BN¹¹⁺ at a bond length of 0.6, 5fδ state: a lower bound for an excited state, by cutting at its nodes

An electron moves around two fixed nuclei on the z axis: A, of charge 7, at z = −0.3, and B, of charge 5, at z = 0.3. Its distances are a from A and b from B. In atomic units, without the constant Coulomb energy between A and B,
  H = −∇²/2 + V, with V = −7/a − 5/b.
Use the prolate spheroidal coordinates λ = 5(a + b)/3 and μ = 5(a − b)/3, and let p = λ² − μ², so that λ ≥ 1, −1 ≤ μ ≤ 1 and V = 20μ/(3p) − 40λ/p. The eigenfunctions with angular momentum 2 about the axis can be taken to be (x + iy)² times a function of λ times a function of μ. E is the energy of the one with one node in λ and one node in μ, named here by its united-atom limit. Numerically, E ≈ −2.87164 (computed). The task is to prove E ≥ −2.875 without a basis set.

With the factor (x + iy)² taken out, 0.18p(H + 2.875) acts as the sum of
  L = −(λ² − 1)∂²/∂λ² − 6λ∂/∂λ + 0.5175λ² − 7.2λ and
  M = −(1 − μ²)∂²/∂μ² + 6μ∂/∂μ + 1.2μ − 0.5175μ².
Let F be L's eigenvalue with one node, and G be M's with one node. If −2.875 is replaced by a higher energy, F + G falls, because p > 0, and it vanishes at E. So the claim is that F + G ≥ 0. Numerically F ≈ −5.8060 and G ≈ 5.8277, so the two lower bounds can afford to lose 0.0217 between them.

To bound an eigenvalue with n nodes, cut the range at any n points. Vanishing there is n conditions, so by the min–max principle the eigenvalue is at least the lowest of the pieces' own lowest eigenvalues, for functions that vanish at the cuts. Nothing is lost if the cuts are at the true nodes. By Barta's inequality, a piece's lowest eigenvalue is at least the infimum of w = Lφ/φ, or Mφ/φ, for any smooth φ that is positive inside it. Take φ to be exp(−S) times a factor that vanishes at the cuts, with separate coefficients in S on each piece. Each round works on one variable, and first tries moving its cuts, if any are free to move. If there are none, or that wins back too little of the loss, it adds a term instead. The terms to try are drawn at random from a short list, with some constants sized from the computed mean of λ on its outermost piece. They are judged by the total over the pieces, since moving the cuts can share out a gain. Optimized values are only computed. The losses come from the printed numbers, as does the final percentage, which is rounded up.

A hydrogen-like 5f orbital with this energy has its radial node at r ≈ 1.668. At that distance from the axis in the midplane, λ = √(1 + 100r²/9), so first cut at λ = 5.6.
On 1 ≤ λ ≤ 5.6, with φ = (5.6 − λ) exp(−αλ),
  w = −α²(λ² − 1) + (6α − 7.2)λ + 0.5175λ² − 2α(λ² − 1)/(5.6 − λ) + 6λ/(5.6 − λ).
The best choice is α ≈ 0.453, for which inf w ≈ −6.51.
On λ ≥ 5.6, with φ = (λ − 5.6) exp(−αλ),
  w = −α²(λ² − 1) + (6α − 7.2)λ + 0.5175λ² + 2α(λ² − 1)/(λ − 5.6) − 6λ/(λ − 5.6).
The best choice is α ≈ 0.614, for which inf w ≈ −6.88.

First cut μ at the node of the united atom's spherical harmonic, μ = 0.
On −1 ≤ μ ≤ 0, with φ = −μ exp(−αμ),
  w = 2α(1 − μ²)/μ + 6 − α²(1 − μ²) + (1.2 − 6α)μ − 0.5175μ².
The best choice is α ≈ 0.000, for which inf w ≈ 4.28.
On 0 ≤ μ ≤ 1, with φ = μ exp(−αμ),
  w = 2α(1 − μ²)/μ + 6 − α²(1 − μ²) + (1.2 − 6α)μ − 0.5175μ².
The best choice is α ≈ 0.037, for which inf w ≈ 6.46.

Round 1. The bounds lose 1.1 on F and 1.5 on G, so work on G. The lowest piece is −1 ≤ μ ≤ 0. A piece's level rises as it shrinks, so adjust the cut numerically, towards equal bounds. Rounded, the new cut is at μ = −0.05, and inf w on the pieces is 5.50 and 5.49.

Round 2. The bounds lose 1.1 on F and 0.34 on G, so work on F. The lowest piece is λ ≥ 5.6. A piece's level rises as it shrinks, so adjust the cut numerically, towards equal bounds. Rounded, the new cut is at λ = 5.66, and inf w on the pieces is −6.66 and −6.66.

Round 3. The bounds lose 0.85 on F and 0.34 on G, so work on F. An attempt to move the cut gains little. The piece whose bound is furthest below its own computed level is λ ≥ 5.66, where the best S is about 0.612λ, for which w is 4.47, −5.99, −5.84, 12.69 and 113.55 at λ = 6, 7.7, 11.2, 20 and 37.2. Try another term in S:
  term | inf w on each piece
  1/(1 + λ) | −5.989, −5.881
  ln(λ) | −5.958, −5.707
  ln(1 + λ) | −5.919, −5.784
  1/λ | −6.319, −5.956
Keep ln(λ), which has the highest total, so that S = αλ + β ln(λ).

Round 4. The bounds lose 0.15 on F and 0.34 on G, so work on G. An attempt to move the cut gains little. The piece whose bound is furthest below its own computed level is −0.05 ≤ μ ≤ 1, where the best S is about 0.1504μ, for which w is 5.99, 5.97, 5.87, 5.75 and 5.59 at μ = 0, 0.2, 0.5, 0.7 and 0.9. Try another term in S:
  term | inf w on each piece
  μ⁶ | 5.7216, 5.7297
  1/(2 − μ) | 5.8034, 5.8156
  ln(1 + μ²) | 5.7733, 5.7924
  ln(2 + μ) | 5.7985, 5.8287
  1/(2 + μ) | 5.7900, 5.8230
Keep ln(2 + μ), which has the highest total, so that S = αμ + β ln(2 + μ).

Round 5. The bounds lose 0.15 on F and 0.029 on G, so work on F. The lowest piece is 1 ≤ λ ≤ 5.66. A piece's level rises as it shrinks, so adjust the cut numerically, towards equal bounds. Rounded, the new cut is at λ = 5.626, and inf w on the pieces is −5.884 and −5.883.

Round 6. The bounds lose 0.078 on F and 0.029 on G, so work on F. An attempt to move the cut gains little. The piece whose bound is furthest below its own computed level is 1 ≤ λ ≤ 5.626, where the best S is about 0.669λ − 0.752 ln(λ), for which w is −5.743, −5.711, −5.871, −5.780 and −3.721 at λ = 1.2, 2.2, 3.3, 4.3 and 5.3. Try another term in S:
  term | inf w on each piece
  1/(10 + λ) | −5.805, −5.859
  ln(1 + λ) | −5.788, −5.861
  1/λ | −5.782, −5.859
Keep 1/λ, which has the highest total, so that S = αλ + β ln(λ) + γ/λ.

Round 7. The bounds lose 0.053 on F and 0.029 on G, so work on F. The lowest piece is λ ≥ 5.626. A piece's level rises as it shrinks, so adjust the cut numerically, towards equal bounds. Rounded, the new cut is at λ = 5.63723, and inf w on the pieces is −5.8066 and −5.8066.

Round 8. The bounds lose 0.0006 on F and 0.029 on G, so work on G. The lowest piece is −1 ≤ μ ≤ −0.05. A piece's level rises as it shrinks, so adjust the cut numerically, towards equal bounds. Rounded, the new cut is at μ = −0.0511, and inf w on the pieces is 5.8150 and 5.8155.

The bounds are now about −5.8066 and 5.8150, whose sum is safely positive. So it is enough to prove F ≥ −5.81 and G ≥ 5.81. On each piece, try subsets of the terms, and keep the fewest that leave room for rounding. Round their coefficients one at a time, optimizing the rest again. With these rounded coefficients, each piece's inequality is one for a polynomial on an interval, and is proved by Bernstein subdivision:
  1 ≤ λ ≤ 5.63723: φ = (5.63723 − λ) exp(−S) with S = 0.718λ − 0.99 ln(λ) − 0.22/λ gives w ≥ −5.81
  λ ≥ 5.63723: φ = (λ − 5.63723) exp(−S) with S = 0.7191λ − ln(λ) − 0.25/λ gives w ≥ −5.81
  −1 ≤ μ ≤ −0.0511: φ = (−0.0511 − μ) exp(−S) with S = 0.08μ + 0.14 ln(2 + μ) gives w ≥ 5.81
  −0.0511 ≤ μ ≤ 1: φ = (0.0511 + μ) exp(−S) with S = −0.037μ + 0.4 ln(2 + μ) gives w ≥ 5.81
Hence F + G ≥ 0, and E ≥ −2.875, which is within 0.12% of the computed E.